Quantum Max Cut on a graph with 6 vertices and 7 edges, with weights

On 6 qubits, hᵢⱼ = (1 − SWAPᵢⱼ)/2 projects on a singlet. Bound the top eigenvalue λ of Σ w hᵢⱼ over the 7 edges:
w = 3 on 1–2, 5–6
w = 2 on 2–3, 3–4
w = 1 on 2–4, 4–5, 4–6

Bounds are rounded outwards (lower ones down, upper ones up). Percentages come from the printed bounds, and the share of λ that the matching achieves is rounded down.

Any state's score bounds λ from below. A maximum cut, {1,3,6} | {2,4,5}, misses 2–4, 4–5, and scores 11/2 as a product state. Singlets on the matching 1–2, 3–4, 5–6 leave 1/4 on the other edges, and score 8 + 5/4 = 9.25.

From above, a star of d edges has Σh ≤ (d+1)/2, so the positive parts of 2⟨h⟩ − 1 form a fractional matching. Its dual, yᵢ + yⱼ ≥ w with y = 3 on {2,6} and 2 on {4} (0 elsewhere), gives λ ≤ (13 + 8)/2 = 10.5.

Squares of Hermitian operators are nonnegative, and expand by h² = h and {hᵢⱼ, hᵢₖ} = (hᵢⱼ + hᵢₖ − hⱼₖ)/2.
  (7 − 7h₁₂ − h₂₃)² = 49 − 45.5h₁₂ − 9.5h₂₃ − 3.5h₁₃, weight 19
  (9 − 3h₂₃ − 8h₃₄)² = 81 − 33h₂₃ − 68h₃₄ − 12h₂₄, weight 5
  (3 − 2(h₂₃ + h₂₄ + h₃₄))² = 9 − 6(h₂₃ + h₂₄ + h₃₄), weight 40
  (3 − 2(h₄₅ + h₄₆ + h₅₆))² = 9 − 6(h₄₅ + h₄₆ + h₅₆), weight 49
The weighted sum is ≥ 0, with constant 19×49 + 5×81 + 40×9 + 49×9 = 2137. Dropping non-edges, each coefficient of −h should reach 293w:
  1–2: 19×45.5 = 864.5, short by 14.5
  2–3: 19×9.5 + 5×33 + 40×6 = 585.5, short by 0.5
  2–4: 5×12 + 40×6 = 300
  3–4: 5×68 + 40×6 = 580, short by 6
  4–5, 4–6: 49×6 = 294
  5–6: 49×6 = 294, short by 585
Since h ≤ 1, λ ≤ (2137 + 606)/293 < 9.3618.

Diagonalization certifies 9.30277 ≤ λ ≤ 9.30278. Measured from the lower end, the stars are 13% off and these squares 0.63%. At level k of a hierarchy, a semidefinite program finds the best sum of squares of degree-k polynomials in Paulis or swaps:
  Pauli level 1 (11 moments): λ ≤ 10.1251, 8.8% off
  swap level 1 (38 moments): λ ≤ 9.30278, <0.001% off
  Pauli level 2 (38 moments): λ ≤ 9.30278, <0.001% off
  swap level 2 (47 moments, 0.1 s): λ ≤ 9.30278, <0.001% off

Total spin 3 scores 0. For each lower total spin S, the top eigenvalue, and its bound from swap level 1 with ⟨hS²⟩ = S(S+1)⟨h⟩ imposed:
  S = 2, irrep [5,1], dimension 6 − 1 = 5: x/2 ≈ 4.260, where x⁴ − 19x³ + 117x² − 253x + 144 = 0; bound 4.266
  S = 1, irrep [4,2], dimension 15 − 6 = 9: x/2 ≈ 7.759, where x³ − 37x² + 446x − 1748 = 0; bound 7.761
  S = 0, irrep [3,3], dimension 20 − 15 = 5: x/2 ≈ 9.303, where x² − 30x + 212 = 0; bound 9.303
Only S = 0 has a bound reaching λ.

By the printed squares alone, the matching achieves 9.25/9.3618 ≥ 98.8% of λ.